Conditions for an energy difference from 2-RDM bounds: one C–C σ bond and two C–N π bonds of glycolonitrile with its C2–C3 bond stretched to 1.70 Å

Glycolonitrile (C₂H₃NO, SMILES OCC#N, with its heavy atoms numbered from the left), with its C2–C3 bond stretched from 1.45 to 1.70 Å. Bond lengths in Å: C3–N 1.14. We keep 6 electrons in 6 atom-centred combinations of RHF/6-31G orbitals, and freeze the other 24. They are 1 = sp(C2→C3), 2 = sp(C3→C2), 3 = p(C3), 4 = p(N), 5 = p′(C3), 6 = p′(N).

H = Σ h_pq E_pq + ½ Σ (pq|rs)(E_pq E_rs − δ_qr E_ps), where E_pq = a_p†a_q + b_p†b_q, and a and b annihilate up and down electrons. Our bounds are for this finite model, defined by these rounded integrals, with h_pq = h_qp, (pq|rs) = (qp|rs) = (rs|pq) and all others zero. All energies are in millihartree.
h11 = −1924, h22 = −2805, h33 = −2598, h44 = −2412, h55 = −2593, h66 = −2411, h12 = −349, h13 = 8, h14 = 2, h16 = −1, h23 = 8, h24 = 1, h26 = 2, h34 = −161, h35 = 1, h56 = −162
(11|11) = 744, (11|22) = 445, (11|33) = 338, (11|44) = 203, (11|55) = 339, (11|66) = 203, (22|22) = 779, (22|33) = 614, (22|44) = 320, (22|55) = 613, (22|66) = 320, (33|33) = 636, (33|44) = 374, (33|55) = 570, (33|66) = 364, (44|44) = 752, (44|55) = 365, (44|66) = 674, (55|55) = 637, (55|66) = 374, (66|66) = 752
(12|12) = 11, (13|13) = 2, (14|14) = 1, (15|15) = 2, (16|16) = 1, (23|23) = 87, (24|24) = 2, (25|25) = 86, (26|26) = 2, (34|34) = 6, (35|35) = 34, (36|36) = 1, (45|45) = 1, (46|46) = 39, (56|56) = 6
(11|12) = −5, (11|13) = −3, (11|14) = −1, (11|23) = −3, (11|24) = 1, (11|34) = −8, (11|56) = −9, (22|12) = 11, (22|13) = −2, (22|15) = 1, (22|23) = −2, (22|24) = 2, (22|34) = −19, (22|56) = −19, (33|12) = 2, (33|15) = 1, (33|23) = 1, (33|24) = 1, (33|34) = −9, (33|56) = −8, (44|13) = 1, (44|14) = −2, (44|23) = −2, (44|24) = 1, (44|34) = −16, (44|56) = −14, (55|12) = 2, (55|15) = 1, (55|23) = −1, (55|24) = 1, (55|25) = 1, (55|34) = −9, (55|56) = −8, (66|14) = −2, (66|23) = −2, (66|24) = 1, (66|34) = −14, (66|56) = −15
(12|23) = −1, (13|23) = 4, (13|24) = −1, (14|23) = 1, (15|25) = 4, (16|25) = 1, (23|24) = −10, (25|26) = −9, (25|35) = 1, (34|56) = 4, (35|46) = 5, (36|45) = 1, (36|46) = −1, (45|46) = −1

Let Δ be the energy of the lowest doublet with 7 electrons less that of the lowest singlet with 6, which is the energy of attaching an electron within these orbitals. The difference of two lower bounds only estimates Δ. A rigorous window takes each lower bound against the other state's upper bound, so its width is the sum of the two gaps. Which conditions narrow it? The variational 2-RDM (two-electron reduced density matrix) lower bound, or bootstrap, is a semidefinite program. Its unknowns are the one- and two-body moments (expectation values), and it minimizes ⟨H⟩ under conditions that the true state meets. The moments that it finds, the minimizer, need not be those of any state. They can be taken real, and averaged over spin rotations. For an open shell, averaging over rotations makes the program smaller but the bound weaker. We start with the sum rules ⟨N⟩ = 6, ⟨E_pq N⟩ = 6⟨E_pq⟩ and ⟨S²⟩ = 0 for the singlet, or ⟨N⟩ = 7, ⟨E_pq N⟩ = 7⟨E_pq⟩ and ⟨S²⟩ = ¾ for the doublet, and with ⟨O†O⟩ ≥ 0 for every O that removes two electrons (the P condition), adds two (Q) or moves one (G). At each step we try further conditions, going on to larger ones, up to a limit, if none gains much. We shortlist them by their results, and from that list keep for both states the cheapest that narrows the window at least two thirds as much as the best. Where a cost differs between the states we give the larger.

For orbital 1, say, α1 = a1†a1, β1 = b1†b1, α1′ = 1 − α1, n1 = E11, m1 = 2 − n1, q1 = n1 − 1, S1 is its spin, and s1 projects on single occupation. Numbers are computed in floating point unless they are called proved. Proved bounds are rounded outwards. Unproved energies and gains can be off by 1 in their last digit, as we round them so that they add up. Working uses the printed numbers, an expectation value given without working uses the unrounded moments, and a 0 may be a small number rounded.

The upper bounds come from trial states. Their main configurations are given as the number of electrons in each orbital, with their weights rounded down.
With 6 electrons, the lowest singlet eigenvector is at −9936.467, with 111111 24.4%, 021111 11.5%, 111102 7.5%, 110211 7.3%, 201111 5.1%, 112011 5.1%.
With 7 electrons, the lowest doublet eigenvector is at −9631.774, with 112111 19.2%, 111211 18.8%, 112102 8.0%, 111220 7.5%, 202111 6.8%, 021211 6.0%.
They put Δ at 304.693.

Step 1. P, Q and G leave gaps of 8.429 and 20.234. So the difference of the two lower bounds has an error of −11.805, and the window on Δ has width 28.663.

We look at the singlet. We show a few of the moments, rounded, in units of 10⁻⁴. We mostly pick ones that differ a lot from the trial state's, or that a test below depends on.
moment | meaning | trial state | minimizer
s1 | sp(C2→C3) singly occupied | 5871 | 6005
S1·S4 | spin correlation of sp(C2→C3) and p(N) | 240 | 318
S2·S3 | spin correlation of sp(C3→C2) and p(C3) | 240 | 324
S2·S5 | spin correlation of sp(C3→C2) and p′(C3) | 239 | 321
E32² | a pair from sp(C3→C2) to p(C3) | −108 | −152
E32E42 | electrons from sp(C3→C2) to p(C3) and from sp(C3→C2) to p(N) | 87 | 290
E41E42 | electrons from sp(C2→C3) to p(N) and from sp(C3→C2) to p(N) | −49 | −260
Against the trial state, the minimizer changes the terms of H that move no electrons by −16.64. Among the others, it saves most on moving two electrons from sp(C3→C2) to p(C3) and p(N) (−0.40), then a pair from sp(C3→C2) to p(C3) (−0.38), then two electrons from sp(C3→C2) to p′(C3) and p′(N) (−0.36).

To find the numbered tests, we scan thousands of simple inequalities at the minimizer, and pick a few that it breaks, favouring short ones with a large estimated gain.

Erdahl's T1 condition is ⟨O†O + OO†⟩ ≥ 0 for any sum O of products of three annihilators. The three-body terms cancel.
(1) This tests the amplitude for moving two electrons from sp(C2→C3) and sp(C3→C2) to p(N) with the T1 operators u = a1b1a2, v = a1a4b4 and w = a1a6b6, writing (u,v) for ⟨u†v + vu†⟩.
(u,u) = ⟨α1β1α2 + α1′β1′α2′⟩ = ⟨½ − ½ s1 + ½ q1q2⟩ = 5000 − ½(6005) + ½(−4001) = −3, which is already impossible
(v,v) = ⟨α1α4β4 + α1′α4′β4′⟩ = ⟨½ − ½ s4 + ½ q1q4⟩ = 5000 − ½(6347) + ½(−278) = 1687.5
(w,w) = ⟨α1α6β6 + α1′α6′β6′⟩ = ⟨½ − ½ s6 + ½ q1q6⟩ = 5000 − ½(6340) + ½(−263) = 1698.5
(u,v) = ⟨−a4†b4†b1a2⟩ = ⟨−½ E41E42⟩ = −½(−260) = 130
(u,w) = ⟨−a6†b6†b1a2⟩ = ⟨−½ E61E62⟩ = −½(−256) = 128
(v,w) = ⟨a6†b6†b4a4⟩ = ⟨½ E64²⟩ = ½(−178) = −89
For O = 18u − v − w, (O,O) = 324(−3) + 1687.5 + 1698.5 − 36(130) − 36(128) + 2(−89) = −7052, which is impossible. The trial state gives 3849.

We look at the doublet. The unit is now 10⁻³.
moment | meaning | trial state | minimizer
q6 | excess electrons in p′(N) | 17 | 177
s3 | p(C3) singly occupied | 493 | 575
q3q4 | excess electrons in p(C3) times excess electrons in p(N) | −8 | −122
S3·S4 | spin correlation of p(C3) and p(N) | −9 | −188
E43 | an electron from p(C3) to p(N) | 490 | 639
Against the trial state, the minimizer changes the terms of H that move no electrons by −37.34. Among the others, it saves most on moving an electron from p(C3) to p(N) (−68.13).

(2) X = q3 + q4, the electrons in p(C3) and p(N) less 2, takes integer values, so X² ≥ X.
⟨X⟩ = ⟨q3 + q4⟩ = 311 + 317 = 628
⟨X²⟩ = ⟨2 − s3 − s4 + 2 q3q4⟩ = 2000 − 575 − 583 + 2(−122) = 598
⟨½X(X − 1)⟩ = ½(598) − ½(628) = −15, which is impossible. The trial state gives 1.1.

(3) An odd number of electrons in sp(C2→C3) and sp(C3→C2) leaves a net spin. With Y = q1 + q2 + 2 q5 + 2 q6 − 1 and T = S1 + S2, Y + 2Tz is odd, so its square is at least 1, and averaging over rotations gives 3Y² + 4T² ≥ 3.
⟨Y²⟩ = ⟨11 − 2 q1 − 2 q2 − 4 q5 − 4 q6 − s1 − s2 − 4 s5 − 4 s6 + 2 q1q2 + 4 q1q5 + 4 q1q6 + 4 q2q5 + 4 q2q6 + 8 q5q6⟩ = 11000 − 2(36) − 2(19) − 4(141) − 4(177) − 628 − 608 − 4(613) − 4(615) + 2(−358) + 4(23) + 4(−15) + 4(−34) + 4(20) + 8(−232) = 874
⟨T²⟩ = ⟨¾ s1 + ¾ s2 + 2 S1·S2⟩ = ¾(628) + ¾(608) + 2(−441) = 45
⟨3Y² + 4T² − 3⟩ = 3(874) + 4(45) − 3000 = −198, which is impossible. The trial state gives 58. Mixing in 198/256 ≈ 77% of the trial state would repair it, so alone it can close at most that much of the gap.

T2 is like T1, but for products of a creator followed by two annihilators. Braces limit O to some orbitals. Three sets in braces give the orbitals for each of O's three factors. Doublet or quartet limits O to that spin. We can ask that a few orbitals have a positive reduced density matrix, with only the electron numbers and spins that the other orbitals can complete. Its higher moments are new unknowns, shared with any other condition on those orbitals.
A condition's cost is its number of Lagrange multipliers: one for an equation or inequality, and r(r + 1)/2 for each spin block with r rows, which makes 2034 for P, Q and G. Its gain is the rise in the bound when we add it and solve again.
To search for good orbitals for a type of condition, we estimate the gains of many choices for one state, solve with up to three of the most promising, and list the best for that state. Other candidates may just take the orbitals of a numbered test. In all we solve with 23 conditions, and list 10.
condition | cost | singlet's gain | doublet's gain | error | width
(3) alone | 1 | 0.000 | 0.306 | −11.499 | 28.357
density matrix of {3,4} | 15 | 0.010 | 0.406 | −11.409 | 28.247
T2 on {3,4,5,6}†{1}{1,2} | 88 | 1.170 | 0.000 | −12.975 | 27.493
density matrix of {1,2,5} | 105 | 1.264 | 2.595 | −10.474 | 24.804
doublet T1 on {3,4,5,6} | 210 | 0.708 | 2.135 | −10.378 | 25.820
T1 on {1,2,4,6} | 220 | 1.015 | 0.017 | −12.803 | 27.631
T1 on {3,4,5,6} | 220 | 0.708 | 2.135 | −10.378 | 25.820
T2 on {5,6}†{3,4}{3,4,5,6} | 355 | 0.300 | 0.265 | −11.840 | 28.098
quartet T2 on {1,2,4,5,6}†{1,5,6}{2,5,6} | 465 | 1.655 | 1.376 | −12.084 | 25.632
T1 on {2,3,4,5,6} | 875 | 1.278 | 3.215 | −9.868 | 24.170
We keep the density matrix of {1,2,5}, and the gaps become 7.165 and 17.639.

Step 2. The doublet has the larger gap.
moment | meaning | trial state | minimizer
q5 | excess electrons in p′(C3) | −16 | 183
s3 | p(C3) singly occupied | 493 | 571
q3q4 | excess electrons in p(C3) times excess electrons in p(N) | −8 | −139
S3·S4 | spin correlation of p(C3) and p(N) | −9 | −213
E43 | an electron from p(C3) to p(N) | 490 | 665

The negative eigenvalues of the whole T1 matrix, over spin orbitals, add up to −209 in those units, with most weight on products of the orbitals 334 (6%), 344 (5%), 566 (4%) and 556 (4%). Those of T2 add up to −1008, led by 2†12 (2%), 5†56 (2%), 6†15 (2%) and 6†56 (2%).

(4) This tests the amplitude for moving an electron from p(C3) to p(N) with the T1 operators u = a3b3a4, v = a3a4b4 and w = a2b2a4.
(u,u) = ⟨α3β3α4 + α3′β3′α4′⟩ = ⟨½ − ½ s3 + ½ q3q4⟩ = 500 − ½(571) + ½(−139) = 145
(v,v) = ⟨α3α4β4 + α3′α4′β4′⟩ = ⟨½ − ½ s4 + ½ q3q4⟩ = 500 − ½(587) + ½(−139) = 137
(w,w) = ⟨α2β2α4 + α2′β2′α4′⟩ = ⟨½ − ½ s2 + ½ q2q4⟩ = 500 − ½(608) + ½(21) = 206.5
(u,v) = ⟨b4†b3 − b4†b3α3 − b4†b3α4⟩ = ⟨−½ E43n4 + ½ E43m3⟩ = −½(487) + ½(191) = −148
(u,w) = ⟨a3†b3†b2a2⟩ = ⟨½ E32²⟩ = ½(−49) = −24.5
(v,w) = ⟨−a3†b4†b2a2⟩ = ⟨−½ E32E42⟩ = −½(11) = −5.5
For O = 6u + 6v + w, (O,O) = 36(145) + 36(137) + 206.5 + 72(−148) + 12(−24.5) + 12(−5.5) = −657.5, which is impossible. The trial state gives 792. So alone it can close at most 657.5/1449.5 ≈ 45% of the gap.

T2′ extends T2 by letting each of its two squares add its own single annihilators, on any of the same orbitals, to O.
We solve with 20 conditions, and list 11.
condition | cost | singlet's gain | doublet's gain | error | width
(4) alone | 1 | 0.000 | 0.280 | −10.194 | 24.524
(4) with any coefficients | 6 | 0.042 | 0.283 | −10.233 | 24.479
doublet T1 on {3,4,5,6} | 210 | 0.738 | 1.593 | −9.619 | 22.473
T1 on {3,4,5,6} | 220 | 0.738 | 1.593 | −9.619 | 22.473
quartet T2 on {2,3,4,6}†{2,3,6}{1,3,4,6} | 666 | 1.235 | 0.355 | −11.354 | 23.214
quartet T2 on {1,2,3,4,5,6}†{1,3,4}{2,3,4} | 666 | 1.264 | 0.851 | −10.887 | 22.689
T2 on {1,2,4}†{1,2}{1,2,3,4} | 786 | 1.299 | 0.598 | −11.175 | 22.907
T1 on {2,3,4,5,6} | 875 | 1.077 | 2.576 | −8.975 | 21.151
density matrices of {1,2,3,5} and {3,4,5,6} | 1720 | 5.341 | 12.942 | −2.873 | 6.521
T2′ on {3,4,5,6}†{3,4}{3,4,5,6} | 1806 | 0.766 | 3.297 | −7.943 | 20.741
doublet T1 | 2485 | 4.321 | 5.331 | −9.464 | 15.152
We keep the density matrices of {1,2,3,5} and {3,4,5,6}, and the gaps become 1.824 and 4.697.

Step 3. The doublet has the larger gap. The unit is now 10⁻⁴.
moment | meaning | trial state | minimizer
q5 | excess electrons in p′(C3) | −155 | 176
q6 | excess electrons in p′(N) | 170 | 499
S3·S4 | spin correlation of p(C3) and p(N) | −87 | −449
E43 | an electron from p(C3) to p(N) | 4901 | 5245
E32² | a pair from sp(C3→C2) to p(C3) | −172 | −344

We solve with 19 conditions, and list 9.
condition | cost | singlet's gain | doublet's gain | error | width
density matrix of {2,5,6} | 105 | 0.000 | 0.365 | −2.508 | 6.156
density matrices of {1,2,4}, {1,2,6}, {1,5,6} and {2,5,6} | 420 | 0.007 | 0.503 | −2.377 | 6.011
T1 on {1,2,3,4,6} | 875 | 0.072 | 0.359 | −2.586 | 6.090
quartet T2 on {1,2,3,4,5,6}†{1,3,5,6}{2,3,5,6} | 1830 | 0.127 | 0.404 | −2.596 | 5.990
doublet T1 | 2485 | 0.258 | 1.158 | −1.973 | 5.105
all of T1 | 2695 | 0.258 | 1.158 | −1.973 | 5.105
T2′ on {2,4,5,6} | 2928 | 0.072 | 0.587 | −2.358 | 5.862
T2′ on {1,2,3,4,5,6}†{1,2,5}{1,2,6} | 5322 | 0.114 | 0.535 | −2.452 | 5.872
T2 on {1,2,3,5,6}†{1,2,3,5}{1,2,4,6} | 12015 | 0.201 | 0.842 | −2.232 | 5.478
We keep doublet T1, and the gaps become 1.566 and 3.539.

Step 4. The doublet has the larger gap.
moment | meaning | trial state | minimizer
q5 | excess electrons in p′(C3) | −155 | 178
q6 | excess electrons in p′(N) | 170 | 504
S3·S4 | spin correlation of p(C3) and p(N) | −87 | −432
E43 | an electron from p(C3) to p(N) | 4901 | 5231
E32² | a pair from sp(C3→C2) to p(C3) | −172 | −239

We solve with 6 conditions, and list 4.
condition | cost | singlet's gain | doublet's gain | error | width
density matrix of {1,3,4,6} | 860 | 0.712 | 0.392 | −2.293 | 4.001
density matrix of {2,4,5,6} | 860 | 0.676 | 1.138 | −1.511 | 3.291
T2 on {1,2,3,5,6}†{5,6}{1,2,3,6} | 3480 | 0.000 | 0.077 | −1.896 | 5.028
quartet T2 | 4095 | 0.133 | 0.330 | −1.776 | 4.642
We keep the density matrix of {2,4,5,6}, and the gaps become 0.890 and 2.401.

For comparison, P, Q and G would leave 2.844 and 13.440 with all of T1 at a cost of 2695, or 0.877 and 1.666 with all of T2′ at a cost of 30201.

For the member of the multiplet with Sz = S, which S₊ annihilates, instead of the average over rotations, P, Q and G alone would cost 5772 and leave an energy gap of 11.778 for the doublet.

For the conditions that we kept, the Lagrange multipliers write H as a constant plus terms with nonnegative expectation values (a sum-of-squares certificate, too long to print). Rounding them and the trial states, checking in exact arithmetic and rounding the result outwards proves −9937.359 ≤ E(singlet) ≤ −9936.467 and −9634.176 ≤ E(doublet) ≤ −9631.773.
So 302.291 ≤ Δ ≤ 305.586.